Ground-state bootstrap of a Fermi–Pasta–Ulam–Tsingou chain with fixed ends

On the whole of ℝ², with ħ = 1, H = ½(p_x² + p_y²) + V and
  V = 0.5[x² + (y − x)² + y²] + 0.25[x³ + (y − x)³ − y³] + 0.25[x⁴ + (y − x)⁴ + y⁴].
Bound the ground energy E₀ on both sides.

Bounds, including derived ones, are rounded outwards (lower ones down, upper ones up). Widths and growth factors come from the printed numbers, and keep two significant digits.

Expanded, V = 0.5x⁴ − x³y + 1.5x²y² − xy³ + 0.5y⁴ + 0.75x²y − 0.75xy² + x² − xy + y². The ground state is invariant under (x, y) → (−y, −x). The partial derivatives of V are
  V_x = 2x³ − 3x²y + 3xy² − y³ + 1.5xy − 0.75y² + 2x − y
  V_y = −x³ + 3x²y − 3xy² + 2y³ + 0.75x² − 1.5xy − x + 2y
Stationarity, ⟨[H, O]⟩ = 0, gives
  O = xp_x: ⟨p_x²⟩ = 2⟨x⁴⟩ − 3⟨x³y⟩ + 3⟨x²y²⟩ − ⟨xy³⟩ + 1.5⟨x²y⟩ − 0.75⟨xy²⟩ + 2⟨x²⟩ − ⟨xy⟩
  O = p_x: 2⟨x³⟩ − 3⟨x²y⟩ + 3⟨xy²⟩ − ⟨y³⟩ + 1.5⟨xy⟩ − 0.75⟨y²⟩ + 2⟨x⟩ − ⟨y⟩ = 0
So E₀ = ⟨ε⟩, with ε = 1.5x⁴ − 3x³y + 4.5x²y² − 3xy³ + 1.5y⁴ + 1.875x²y − 1.875xy² + 2x² − 2xy + 2y².

Every state has ⟨O†O⟩ ≥ 0, and the ground state also has ⟨O†[H, O]⟩ ≥ 0, as O cannot lower its energy. For O = ∂_x + W, with a polynomial W, these are ⟨P⟩ ≥ 0 and ⟨N⟩ ≥ 0, where
  P = xV_x + W² − W_x, N = ½V_xx − 2WV_x + 0.5|∇W|², and likewise in the other variables.

From below:
  O = ∂_x − 0.03 + 1.7x − 0.45y + 0.07x² + 0.21xy − 0.14y²: P₁ = 2.0049x⁴ − 2.9706x³y + 3.0245x²y² − 1.0588xy³ + 0.0196y⁴ + 0.238x³ + 2.151x²y − 1.415xy² + 0.126y³ + 4.8858x² − 2.5426xy + 0.2109y² − 0.242x − 0.183y − 1.6991
  O = ∂_y + 0.03 − 0.45x + 1.7y + 0.14x² − 0.21xy − 0.07y²: P₂ = 0.0196x⁴ − 1.0588x³y + 3.0245x²y² − 2.9706xy³ + 2.0049y⁴ − 0.126x³ + 1.415x²y − 2.151xy² − 0.238y³ + 0.2109x² − 2.5426xy + 4.8858y² + 0.183x + 0.242y − 1.6991
  ε − 0.5P₁ − 0.5P₂ = 0.48775x⁴ − 0.9853x³y + 1.4755x²y² − 0.9853xy³ + 0.48775y⁴ − 0.056x³ + 0.092x²y − 0.092xy² + 0.056y³ − 0.54835x² + 0.5426xy − 0.54835y² + 0.0295x − 0.0295y + 1.6991
This equals 1.53 + vᵀGv, where the positive pivots of G's Gaussian elimination show that it is a sum of squares:
  v = (y², xy, x², y, x, 1), G = [0.48775, −0.49265, 0.47, 0.028, −0.023, −0.28; −0.49265, 0.5355, −0.49265, −0.023, 0.023, 0.28; 0.47, −0.49265, 0.48775, 0.023, −0.028, −0.28; 0.028, −0.023, 0.023, 0.01165, −0.0087, −0.01475; −0.023, 0.023, −0.028, −0.0087, 0.01165, 0.01475; −0.28, 0.28, −0.28, −0.01475, 0.01475, 0.1691], pivots ≈ 0.49, 0.038, 0.026, 0.0092, 0.0028, 0.0030
Hence E₀ ≥ 1.53.

From above:
  O = ∂_x + 2.3x − 0.1y: N₃ = −9.2x⁴ + 14.2x³y − 14.4x²y² + 5.2xy³ − 0.2y⁴ − 6.9x²y + 3.75xy² − 0.15y³ − 6.2x² + 2xy + 1.3y² + 0.75y + 3.65
  O = ∂_y − 0.1x + 2.3y: N₄ = −0.2x⁴ + 5.2x³y − 14.4x²y² + 14.2xy³ − 9.2y⁴ + 0.15x³ − 3.75x²y + 6.9xy² + 1.3x² + 2xy − 6.2y² − 0.75x + 3.65
  −ε − 0.24N₃ − 0.24N₄ − 0.02V_x + 0.02V_y = 0.756x⁴ − 1.656x³y + 2.412x²y² − 1.656xy³ + 0.756y⁴ − 0.096x³ + 0.801x²y − 0.801xy² + 0.096y³ − 0.809x² + 0.98xy − 0.809y² + 0.12x − 0.12y − 1.752
This equals −2.1 + vᵀGv:
  v = (y², xy, x², y, x, 1), G = [0.756, −0.828, 0.55, 0.048, −0.16, −0.46; −0.828, 1.312, −0.828, −0.2405, 0.24, 0.53; 0.55, −0.828, 0.756, 0.1605, −0.048, −0.46; 0.048, −0.2405, 0.1605, 0.111, −0.04, −0.06; −0.16, 0.24, −0.048, −0.04, 0.111, 0.06; −0.46, 0.53, −0.46, −0.06, 0.06, 0.348], pivots ≈ 0.76, 0.41, 0.23, 0.019, 0.015, 0.0079
Hence E₀ ≤ 2.1.

Give weight 1 to x and y and weight 2 to each momentum. Both conditions, for all O up to a total weight, and stationarity, for products of two such O, form a semidefinite program in the moments. Its least and greatest ⟨H⟩ bound E₀, and its duals are checked exactly. The width between the bounds is relative to the zero-point energy, E₀ − min V ≈ 1.68.

constraints | free moments | lower | upper | width | seconds
⟨V⟩ with position moments only | 8 | −0.0001 | none | — | 0.01
weight 2, without ⟨O†[H, O]⟩ ≥ 0 | 7 | 1.54 | none | — | 0.01
weight 2 (8 operators) | 9 | 1.54 | 1.95 | 0.24 | 0.02
weight 3 (16 operators) | 19 | 1.67750 | 1.6879 | 0.0062 | 0.04
weight 4 (30 operators) | 29 | 1.6782975 | 1.678359 | 3.7×10⁻⁵ | 0.1
weight 5 (50 operators) | 47 | 1.67829942 | 1.67829946 | 2.4×10⁻⁸ | 0.5

Trial states give E₀ ≤ 1.771 (Hartree product) and E₀ ≤ 1.67829943 (44 oscillator states a variable). The bootstrap's upper bound passes the first at weight 3.

With constraints left out at weight 4, each bound's distance from the opposite end of the best interval, [1.67829942, 1.67829943], grows by the factor in brackets:

restriction | lower | upper
momenta appear in no product | 1.6744 (×2000) | 1.91 (×3900)
no product of two momenta | 1.678276 (×12) | 1.678391 (×1.5)
no O above weight 2 mixes variables | 1.6739 (×2300) | 1.689 (×180)
⟨O†O⟩ only without momenta | 1.613 (×34000) | 1.691 (×210)
⟨O†O⟩ only to weight 3 | 1.67796 (×180) | 1.6802 (×32)

The same constraints bound other means. The further columns are uncertified.

mean of | certified at weight 4 | a loose optimum at weight 2, without ⟨O†[H, O]⟩ ≥ 0 | Hartree product state
x | [0.01374, 0.01378] | 0.017 | 0.029
x² | [0.28823, 0.28830] | 0.32 | 0.25
xy | [0.08339, 0.08346] | 0.084 | −0.00082
x⁴ | [0.23895, 0.23903] | 0.17 | 0.18
p_x² | [0.95620, 0.95629] | 0.85 | 1.02

The covariance of x and y is in [0.08357, 0.08365], so they are correlated. O = x + y − 0.05x² + 0.05y² − 0.03x³ − 0.02x²y − 0.02xy² − 0.03y³ has zero mean, ⟨O[H, O]⟩ ≤ 0.9333 and ⟨O²⟩ ≥ 0.6958, so E₁ − E₀ ≤ 1.342 (diagonalization gives 1.341). The variance of x is at least 0.288, so the dipole sum rule makes its polarizability at least 4 × 0.288² ≥ 0.331.